The mixture A₂₀B₃ in a one-dimensional trap, with Gaussian forces

20 bosons A of mass 1 and three bosons B of mass 1 move in ℝ, each with p²/2m + ½mx² (ħ = ω = 1). A pair at distance r has V = 0.1 exp(−r²) for AA, V = −0.2 exp(−r²) for AB and V = −0.1 exp(−r²) for BB. E is the ground-state energy.

Bounds, including those on the pairs' levels, are rounded outwards (lower ones down, upper ones up). The gap and percentages come from the printed numbers.

The total mass is 20 + 3 = 23. Post's identity makes H − 1/2 a sum of pair terms ½wp² + ½kr² + V, with k = mm′/23 and w = (m + m′)²/(23mm′). Bazley's projection certifies their levels.
pair | number | k | w | √(wk) | first order | level ≥
AA | 190 | 1/23 | 4/23 | 0.08696 | 0.0435 + 0.0577 | 0.0953
AB | 60 | 1/23 | 4/23 | 0.08696 | 0.0435 − 0.1155 | −0.0880
BB | 3 | 1/23 | 4/23 | 0.08696 | 0.0435 − 0.0577 | −0.0189
So E ≥ 0.5 + 190 × 0.0953 − 60 × 0.0880 − 3 × 0.0189 = 13.2703.

The internal kinetic energy of A₂₀ and B₃ can be reshared, since any normalized mix of pᵢ − P/N, pⱼ − P′/N′ and two species' relative momentum is conjugate to r, with P and P′ their total momenta. A share s from N bosons of total mass M gives like pairs w = 4s/M, and n unlike pairs √w = Σ√(s(N − 1)²/Mn) + √((M + M′)²/23MM′n). A gives 0.48 (was 20/23) to AA and 0.52 (was 3/23) to AB; B gives 0.89 (was 20/23) to AB and 0.11 (was 3/23) to BB (0.30 s to optimize).
pair | w, rounded down | √(wk) | first order | level ≥
AA | 0.48 × 1/5 ≥ 0.096000 | 0.06461 | 0.0323 + 0.0634 | 0.0877
AB | [√(0.52 × 361/1200) + √(0.89 × 1/45) + √(23/3600)]² ≥ 0.37955 | 0.12846 | 0.0642 − 0.1006 | −0.0489
BB | 0.11 × 4/3 ≥ 0.14666 | 0.07985 | 0.0399 − 0.0594 | −0.0243
Now E ≥ 0.5 + 190 × 0.0877 − 60 × 0.0489 − 3 × 0.0243 = 14.1561.

From above take exp(−½Σar²), with a = 0.029 for AA, 0.075 for AB and 0.068 for BB. A pair has ⟨r²⟩ = (1/2)R and ⟨exp(−r²)⟩ = (1 + R)^(−1/2), where R is its resistance in a network of conductances a. Modes within A have stiffness 20 × 0.029 + 3 × 0.075 = 0.805 and within B have stiffness 20 × 0.075 + 3 × 0.068 = 1.704. Energies are rounded up.
pair | R | (1/4)a(1/m + 1/m′) | (1/4)kR | ⟨V⟩ | all such pairs
AA | 2/0.805 ≈ 2.4845 | 0.01450 | 0.02701 | 0.05358 | 18.06710
AB | (19/20)/0.805 + (2/3)/1.704 + 1/4.500 ≈ 1.79358 | 0.03750 | 0.01950 | −0.11966 | −3.75960
BB | 2/1.704 ≈ 1.1737 | 0.03400 | 0.01276 | −0.06782 | −0.06318
With the centre of mass, E ≤ 14.7444.

So 14.1561 ≤ E ≤ 14.7444. The gap 0.5883 is 3.3% of the trial state's Σ|⟨V⟩| = 17.6, and resharing closed 60% of Post's. Gaussians of the unrounded widths overshoot the reshared levels by totals of 0.4845 for AA, 0.0986 for AB and 0.0015 for BB, leaving 0.0037 for the trial state's extra kinetic energy and rounding. Repulsion wins, as E is above the free 11.5.

Changing only AB gives:
V for AB | A's share to AB | Post | reshared | upper
0.2 exp(−r²) | 0.16 | 26.548 | 26.565 | 27.646
−0.1 exp(−r²) | 0.39 | 17.416 | 17.789 | 18.257
−0.4 exp(−r²) | 0.684 | 4.234 | 6.447 | 7.313